A moment hierarchy for spins 1/2 on a 19-site fragment of the face-centred cubic lattice

All 19 sites have spin s = 1/2. H = Σ J Sᵢ·Sⱼ over 40 bonds:
J = 1 on the path 1–2–…–6, the path 7–8–…–13, the path 14–15–…–19, 1–3, 2–4, 2–5, 3–5, 4–9, 4–10, 5–10, 5–11, 5–12, 6–11, 6–12, 6–13, 7–14, 8–14, 8–15, 9–14, 9–15, 10–15, 10–16, 11–16, 15–17, 15–18, 16–18, 17–19
It has 524,288 states and 64 site symmetries. Enclose its ground-state energy E₀.

Bounds are rounded outwards (lower ones down, upper ones up). Gaps and percentages come from the printed bounds.

Luttinger–Tisza. As a matrix, J + diag(μ) ⪰ 0 for μ = 2.01 on {1,7,13,19}, 1.83 on {2,3,6,8,12,14,17,18}, 2.12 on {4,9,11,16}, 3.32 on {5,15} and 4.16 on {10}. Then H + ½Σ μSᵢ² is a sum of squares, and E₀ ≥ −½Σ μ s(s+1) = −½(4×2.01×0.75 + 8×1.83×0.75 + 4×2.12×0.75 + 2×3.32×0.75 + 4.16×0.75) ≥ −15.7350. With s² instead, unentangled states have ⟨H⟩ ≥ −5.2450.

Or split H into solvable pieces and their symmetry images, and add up the minima. S(A) sums the spins on the sites A:
  (1/4) S₅·S(2,3,6,10,12) ≥ −(1/4)×(1/2)×(5/2 + 1) = −7/16; likewise S₁₅·S(8,10,14,17,18)
  (1/4) S(2,3)·S(1,4,5) ≥ −(1/4)×1×(3/2 + 1) = −5/8; likewise S(6,12)·S(5,11,13), S(8,14)·S(7,9,15) and S(17,18)·S(15,16,19)
  (3/8) S(1,2,3)² ≥ (3/8)×(1/2)×(3/2) = 9/32; likewise S(6,12,13)², S(7,8,14)² and S(17,18,19)²
  (1/8) S(2,3,4)² ≥ (1/8)×(1/2)×(3/2) = 3/32; likewise S(6,11,12)², S(8,9,14)² and S(16,17,18)²
  (1/4) S(2,4,5)² ≥ (1/4)×(1/2)×(3/2) = 3/16 [8 images]
  (1/2) S(4,9,10)² ≥ (1/2)×(1/2)×(3/2) = 3/8; likewise S(10,11,16)²
  (3/4) S₁₀·S(5,15) ≥ −(3/4)×(1/2)×(1 + 1) = −3/4
Pairs in several pieces get their full J: 3/4 + 1/4 = 1 on 1–2, 2–3, 5–10; 1/2 + 2×1/4 = 1 on 2–4, 2–5; 2×1/2 = 1 on 4–5 (and pairs equivalent by symmetry). Subtract the squares' s(s+1) terms, 15×(3/4) = 45/4. So E₀ ≥ −2×7/16 − 4×5/8 + 4×9/32 + 4×3/32 + 8×3/16 + 2×3/8 − 3/4 − 45/4 = −93/8. Luttinger–Tisza's optimum would make 0.25 S(2,3)·S(1,4,5) ≈ −1.06, below its minimum.

From above, couple spins of sizes a and b to c (a ⊗ b → c), step by step. In a coupled state Sᵢ acts as gᵢS(A) (projection theorem), with g = 1 at first. Joining A to B adds the energy K times the product S(A)·S(B), where K = Σ J gᵢgⱼ over the bonds between them:
  Align S(1,4,5) to 3/2: g = 1/3, inner bonds 1×0.25 = 0.25.
  Align S(2,3) to 1: g = 1/2, inner bonds 1×0.25 = 0.25.
  Align S(6,12) to 1: g = 1/2, inner bonds 1×0.25 = 0.25.
  Align S(7,9) to 1: g = 1/2.
  Align S(8,14) to 1: g = 1/2, inner bonds 1×0.25 = 0.25.
  Align S(11,13) to 1: g = 1/2.
  Align S(15,16,19) to 3/2: g = 1/3, inner bonds 1×0.25 = 0.25.
  Align S(17,18) to 1: g = 1/2, inner bonds 1×0.25 = 0.25.
  S(7,9) with S(8,14), 1 ⊗ 1 → 0: product (0 − 2 − 2)/2 = −2, K = 4×1×(1/2)×(1/2) = 1, energy −2.
  S(6,12) with S(11,13), 1 ⊗ 1 → 0: product (0 − 2 − 2)/2 = −2, K = 4×1×(1/2)×(1/2) = 1, energy −2.
  S(1,4,5) with S(2,3), 3/2 ⊗ 1 → 1/2: product (0.75 − 3.75 − 2)/2 = −2.5, K = 6×1×(1/3)×(1/2) = 1, energy −2.5; g scales by (3.75 − 2.5)/0.75 = 5/3 and −2/3.
  S(15,16,19) with S(17,18), 3/2 ⊗ 1 → 1/2: product (0.75 − 3.75 − 2)/2 = −2.5, K = 6×1×(1/3)×(1/2) = 1, energy −2.5; g scales by (3.75 − 2.5)/0.75 = 5/3 and −2/3.
  S(1…5) with S(15…19), 1/2 ⊗ 1/2 → 1: product (2 − 0.75 − 0.75)/2 = 0.25, K = 0, energy 0; g scales by 1/2 and 1/2.
  S(1…5,15…19) with S₁₀, 1 ⊗ 1/2 → 1/2: product (0.75 − 2 − 0.75)/2 = −1, K = 4×1×(5/18) = 10/9, energy −10/9.
So E₀ ≤ 6×0.25 − 2×2 − 2×2.5 − 10/9 = −155/18, with S = 1/2 carried by S(1…5,10,15…19).

Matrix-product states of spin 1/2 keeping 10, 30 and 100 multiplets (1 s) certify E₀ ≤ −9.2478, −9.2606 and −9.2606. From below, minimize ⟨H⟩ over moments that obey ⟨O†O⟩ ≥ 0 for O in a growing span of operators, and two commutator conditions that any ground state meets. Quadratics are Sᵢ·Sⱼ, Sᵢ×Sⱼ and the symmetric traceless tensors SᵢᵃSⱼᵇ. Gaps are relative to the best trial energy, −9.2606:
  the identity and the 19 spins, which is Luttinger–Tisza with the best μ (33 moments, <0.1 s): E₀ ≥ −15.6809, gap 69%
  + quadratics on the 40 bonds (249 moments, 0.2 s): E₀ ≥ −9.9017, gap 6.9%
  + quadratics on 89 pairs within distance 2 (724 moments, 0.7 s): E₀ ≥ −9.6833, gap 4.6%
  + quadratics on all 171 pairs (1292 moments, 3 s): E₀ ≥ −9.5801, gap 3.5%
  + ⟨[H, Sᵢ·Sⱼ×Sₖ]⟩ = 0 (1292 moments, 3 s): E₀ ≥ −9.5370, gap 3.0%
  + ⟨[O†, [H, O]]⟩ ≥ 0 (1292 moments, 12 s): E₀ ≥ −9.5222, gap 2.8%
  + Sᵢ(Sⱼ·Sₖ) and Sᵢ·Sⱼ×Sₖ on connected sites (3656 moments, 31 s): E₀ ≥ −9.2987, gap 0.41%
So −0.48941 ≤ E₀/19 ≤ −0.48740. Entanglement gains at least −5.245 + 9.2606 = 4.0156, and the enclosure's width, 0.0381, is 0.95% of that.

The quadratics gain 6.1008 in reaching −9.5801. That bound falls to −9.7064 (2% of the gain lost) without Sᵢ·Sⱼ, falls to −9.6585 (1% of the gain lost) without Sᵢ×Sⱼ and falls to −9.5991 (under 1% of the gain lost) without the tensors.

Uncertified mean ⟨Sᵢ·Sⱼ⟩ in the last relaxation (trial state in brackets), for 58 of the 171 pairs:
  distance 1: −0.465 (−0.460) on 8 pairs like 1–2, 0.249 (0.250) on 4 pairs like 2–3, −0.423 (−0.445) on 8 pairs like 2–4, −0.282 (−0.275) on 8 pairs like 2–5, 0.181 (0.192) on 4 pairs like 4–5, −0.104 (−0.045) on 2 pairs like 4–9, −0.204 (−0.217) on 4 pairs like 4–10
  distance 2: 0.234 (0.240) on 4 pairs like 1–4
  distance 3: −0.103 (−0.102) on 8 pairs like 1–6
  distance 4: −0.013 (−0.024) on 8 pairs like 1–8
The pieces' gap of 26% arises as the trial state's unrounded correlations give 0.25 S₅·S(2,3,6,10,12) ≈ −0.35 against −0.4375, 0.25 S(2,3)·S(1,4,5) ≈ −0.59 against −0.625, 0.375 S(1,2,3)² ≈ 0.34 against 9/32, 0.125 S(2,3,4)² ≈ 0.12 against 3/32, 0.25 S(2,4,5)² ≈ 0.30 against 0.1875, 0.5 S(4,9,10)² ≈ 0.65 against 0.375 and 0.75 S₁₀·S(5,15) ≈ −0.48 against −0.75.

With ⟨H⟩ at most the trial energy, quadratics and commutators certify that in any ground state ⟨Sᵢ·Sⱼ⟩, averaged over the 4 pairs like 2–3, is in [0.118, 0.25], out of [−0.75, 0.25]. Likewise S(S+1) ≤ 2.1, so the total spin is 1/2.